Casimir bounds for Fe₆ as a sulfide-bridged prismane

All 6 sites are Fe³⁺ (s = 5/2). H = Σ J Sᵢ·Sⱼ over 12 bonds (model values, cm⁻¹):
J = 300 on 1–3, 1–5, 2–4, 2–6, 3–5, 4–6
J = 250 on 1–2, 1–6, 2–3, 3–4, 4–5, 5–6
Bound E₀, the lowest of its 46,656 energies, by splitting H into solvable pieces.

Bounds are rounded outwards (lower ones down, upper ones up). Gaps, the slack and its shares come from the printed numbers.

If H is a sum of pieces, E₀ is at least the sum of their lowest eigenvalues. S(A) sums the spins on the sites A, so S(A)² = Σ s(s+1) + 2Σ Sᵢ·Sⱼ. Two such spins of sizes a and b, coupled to c (written a ⊗ b → c), have S(A)·S(B) = [c(c+1) − a(a+1) − b(b+1)]/2. Images are under the 12 symmetries generated by (2 6)(3 5) and (1 2 3 4 5 6).

Minimizing each bond, E₀ ≥ −6×250×(5/2)×(5/2 + 1) − 6×300×(5/2)×(5/2 + 1) = −28875. That would need S₁·S(2,3,5,6) = −4×8.75 = −35, below its minimum −27.5.

A star is a site with some of its neighbours. A linear program shares the couplings among stars:
  100 S₁·S(2,3,5,6) ≥ −100×(5/2)×(10 + 1) = −2750 [6 images]
  25 S₁·S(2,3,5) ≥ −25×(5/2)×(15/2 + 1) = −531.25 [12 images]
Pairs in several pieces get their full J: 2×100 + 2×25 = 250 on 1–2; 2×100 + 4×25 = 300 on 1–3 (and pairs equivalent by symmetry). So E₀ ≥ −6×2750 − 12×531.25 = −22875. No weights do better: ⟨Sᵢ·Sⱼ⟩ = −6.25 on 1–2, 1–6, 2–3, 3–4, 4–5, 5–6; −7.5 on 1–3, 1–5, 2–4, 2–6, 3–5, 4–6 obeys all such inequalities at this energy. But it makes S(1,3,5)² = 26.25 + 2×(−3×7.5) = −18.75, below its minimum 0.75.

Adding triangles:
  62.5 S(1,2,3)² ≥ 62.5×(1/2)×(3/2) = 46.875; likewise S(1,2,6)², S(1,5,6)², S(2,3,4)², S(3,4,5)² and S(4,5,6)²
  87.5 S(1,3,5)² ≥ 87.5×(1/2)×(3/2) = 65.625; likewise S(2,4,6)²
Pairs in several pieces get their full J: 2×125 = 250 on 1–2; 175 + 125 = 300 on 1–3 (and pairs equivalent by symmetry). Subtract the squares' s(s+1) terms, 1650×8.75 = 14437.5. So E₀ ≥ 6×46.875 + 2×65.625 − 14437.5 = −14025. Bicliques such as S(1,4)·S(2,3,5,6) gain nothing.

S(A)², S(B)² and S(A)·S(B) commute, so mixed pieces are solvable too, bonded or not:
  70 S₁·S(2,3,5,6) + 15 S(2,3,5,6)² is least at 5/2 ⊗ 5 → 5/2: 70×(−15) + 15×30 = −600 [6 images]
  25 S(1,3)·S(2,5) + 25 S(1,3)² − 30 S(2,5)² is least at 3 ⊗ 5 → 2: 25×(−18) + 25×12 − 30×30 = −1050 [6 images]
Pairs in several pieces get their full J: 2×70 + 2×30 + 2×25 = 250 on 1–2; 2×70 + 50 + 2×30 + 2×25 = 300 on 1–3; 4×30 − 2×60 = 0 on 1–4 (and pairs equivalent by symmetry). Subtract the squares' s(s+1) terms, 300×8.75 = 2625. So E₀ ≥ −6×600 − 6×1050 − 2625 = −12525.

Any state's mean energy bounds E₀ from above. A collinear state with 2, 5 down frustrates 1–3, 1–6, 3–4, 4–6 and gives −4×1875 − 4×1562.5 + 2×1562.5 + 2×1875 = −6875. In a coupled state Sᵢ acts as gᵢS(A) (projection theorem), with g = 1 at first. Joining A to B adds the energy K times the product S(A)·S(B), where K = Σ J gᵢgⱼ over the bonds between them:
  Align S(1,4) to 5: g = 1/2.
  Align S(2,5) to 5: g = 1/2.
  Align S(3,6) to 5: g = 1/2.
  S(1,4) with S(2,5), 5 ⊗ 5 → 5: product (30 − 30 − 30)/2 = −15, K = 2×250×(1/2)×(1/2) + 2×300×(1/2)×(1/2) = 275, energy −4125; g scales by 1/2 and 1/2.
  S(1,2,4,5) with S(3,6), 5 ⊗ 5 → 0: product (0 − 30 − 30)/2 = −30, K = 4×300×(1/4)×(1/2) + 4×250×(1/4)×(1/2) = 275, energy −8250.
So E₀ ≤ −4125 − 8250 = −12375, with S = 0.

method | certified E₀ | relative gap to −12384.9
12 bonds | ≥ −28875 | 133%
+ 66 stars | ≥ −22875 | 85%
+ 8 triangles | ≥ −14025 | 13%
+ 30 bicliques | ≥ −14025 | 13%
12 pieces as above | ≥ −12525 | 1.1%
SDP, ⟨O†O⟩ ≥ 0 for O linear in the spins (3 moments, <0.1 s) | ≥ −14438 | 17%
SDP, O quadratic (20 moments, <0.1 s) | ≥ −12390.6 | 0.046%
collinear | ≤ −6875 | 44%
coupled | ≤ −12375 | 0.080%
diagonalization (blocks ≤ 609, 0.3 s) | −12385.0 to −12384.9 | 0

Uncertified ⟨Sᵢ·Sⱼ⟩, averaged over images, in the ground state (coupled state in brackets): −3.68 (−3.75) on 1–2, −3.81 (−3.75) on 1–3. The last split's slack, −12384.9 + 12525 = 140.1, divides among its pieces by how far their means in that state (from unrounded correlations) exceed their minima:
piece | mean | minimum | share with images
25 S(1,3)·S(2,5) + 25 S(1,3)² − 30 S(2,5)² | −1027.1 | −1050 | 98%
70 S₁·S(2,3,5,6) + 15 S(2,3,5,6)² | −599.52 | −600 | 2%

Diagonalization finds S = 0 for the ground state. It puts other total spins, led by 1, above −12110, so at least 274.9 cm⁻¹ higher.